One electron on the bare nuclei of CH₄O₂ (SMILES OCO)

The 7 nuclei of CH₄O₂ are fixed by this idealized Z-matrix, in bohr and degrees:
O1
C2 O1 2.65
O3 C2 2.65 O1 108
H4 O1 1.85 C2 105 O3 −70
H5 C2 2.05 O1 110 H4 50
H6 C2 2.05 O1 110 H4 170
H7 O3 1.85 C2 105 O1 −70
One nonrelativistic electron in ℝ³ has H = −½Δ − Σ Zᵢ/rᵢ in atomic units. We enclose the deepest levels of this ion, CH₄O₂²⁵⁺.

Bounds are rounded outwards (lower ones down, upper ones up). Percentages come from the printed numbers.

Near a nucleus Z, the other 6 attract by Φ + U₁ + U₂ + …, where the multipole Uₗ has the angular mean square (Mₗrˡ)²/(2l+1), so M₁ is the field. Its 1s level should be near e = −Z²/2 − Φ. Distances are shown rounded, but all sums use them unrounded.
O1: Φ = 6/2.65 + 8/4.29 + 1/1.85 + 2×1/3.87 + 1/4.70 ≈ 5.401, so e ≈ −37.401. The fields, 0.85 from C2, 0.44 from O3, 0.29 from H4, 0.067 from H5 and 2 more, combine to M₁ = 1.35; M₂ = 0.358 and M₃ = 0.177.
C2: Φ = 2×8/2.65 + 2×1/3.60 + 2×1/2.05 ≈ 7.568, so e ≈ −25.568. The fields, 1.1 from O1, 1.1 from O3, 0.24 from H5, 0.24 from H6 and 2 more, combine to M₁ = 1.16; M₂ = 0.361 and M₃ = 0.338.
O3: Φ = 8/4.29 + 6/2.65 + 1/4.70 + 2×1/3.86 + 1/1.85 ≈ 5.401, so e ≈ −37.401. The fields, 0.85 from C2, 0.44 from O1, 0.29 from H7, 0.067 from H5 and 2 more, combine to M₁ = 1.35; M₂ = 0.358 and M₃ = 0.177.

Cutting space into disjoint balls and their exterior, with Neumann conditions, lowers every level. For a nucleus alone in a ball of radius d, the slopes of hydrogen's regular s and p solutions at Zd give floors, in units of Z²: O (d = 1.1) has its first two levels above −0.501×64 and −0.151×64; C (d = 0.9) has its first two levels above −0.504×36 and −0.183×36; H (d = 0.5) has no level under −3.056. In O1's ball the others attract by at most Σ Z/(distance − 1.1) ≈ 6/1.55 + 8/3.19 + 1/0.75 + 2×1/2.77 + 1/3.60, which rounds up to 8.8. The exterior's potential is harmonic, so it is lowest on some ball's surface. For each ball, here are that attraction, the floors under its first two levels, and the floor under the potential on its surface.
ball | others | first | second | surface
O1, O3 | 8.8 | −40.9 | −18.5 | −16.1
C2 | 11.7 | −29.9 | −18.3 | −18.4
H4 (the worst H) | 10.5 | −13.6 | – | −12.5
So at most 3 levels lie under ρ = −18.5, set by O1's second level, and the ground energy is at least −40.9, against −338 for the united atom.

With that count, Temple's lower bound lies about σ²/(−18.5 − e) under the energy of a trial function with variance σ². A plain 1s has σ² ≈ M₁²/Z² + 9M₂²/2Z⁴ + 45M₃²/Z⁶. The factor 1 + Σ Uₗ(1/(lZ²) + r/((l+1)Z)), over l ≤ L, cancels those multipoles and gains about 9M₁²/4Z⁴ + 15M₂²/2Z⁶ + 525M₃²/8Z⁸.
O1: σ² ≈ 1.35²/64 + 0.358²/910 + 0.177²/5825 ≈ 0.029, and with every remainder bounded it is at most 0.029, costing 0.029/18.9 = 0.0015. Polarizing gains 0.0010 + 3.7×10⁻⁶ + 1.2×10⁻⁷, and leaves σ² ≤ 0.00020, 1.6×10⁻⁵, 8.5×10⁻⁶ for L = 1, 2, 3.
C2: σ² ≈ 1.16²/36 + 0.361²/288 + 0.338²/1037 ≈ 0.038, and with every remainder bounded it is at most 0.039, costing 0.039/7.07 = 0.0055. Polarizing gains 0.0023 + 2.1×10⁻⁵ + 4.5×10⁻⁶, and leaves σ² ≤ 0.00071, 0.00022, 7.1×10⁻⁵ for L = 1, 2, 3.
O3: σ² ≈ 1.35²/64 + 0.358²/910 + 0.177²/5825 ≈ 0.029, and with every remainder bounded it is at most 0.029, costing 0.029/18.9 = 0.0015. Polarizing gains 0.0010 + 3.7×10⁻⁶ + 1.2×10⁻⁷, and leaves σ² ≤ 0.00020, 1.6×10⁻⁵, 8.5×10⁻⁶ for L = 1, 2, 3.

Lehmann's method treats the 3 functions together: if (H−λ)(H−ρ) is negative on the span of m of them, m levels lie between λ and ρ. Terms between sites are bounded by Cauchy–Schwarz. This and Ritz's upper bounds take 0.3 s of interval arithmetic. The table has each level's enclosure without polarization, its widths before rounding as L grows, and the best enclosure.
level | near | L=0 | widths at L=1, 2, 3 | best | width/Φ
1 | O3 | [−37.4026, −37.4009] | 1×10⁻⁵, 7×10⁻⁷, 4×10⁻⁷ | [−37.4019979, −37.4019974] | 9×10⁻⁶%
2 | O1 | [−37.4024, −37.4008] | 1×10⁻⁵, 7×10⁻⁷, 4×10⁻⁷ | [−37.4018360, −37.4018355] | 9×10⁻⁶%
3 | C2 | [−25.5739, −25.5684] | 0.0001, 3×10⁻⁵, 1×10⁻⁵ | [−25.570798, −25.570787] | 0.0001%

Only the rounding of the Z-matrix makes Φ differ within {O1, O3}, which symmetry would make equivalent. To more digits C2's e is in [−25.5684149, −25.5684148], so level 3 lies between 0.00237 and 0.00239 below it. The balls' −40.9 was 9.4% too low.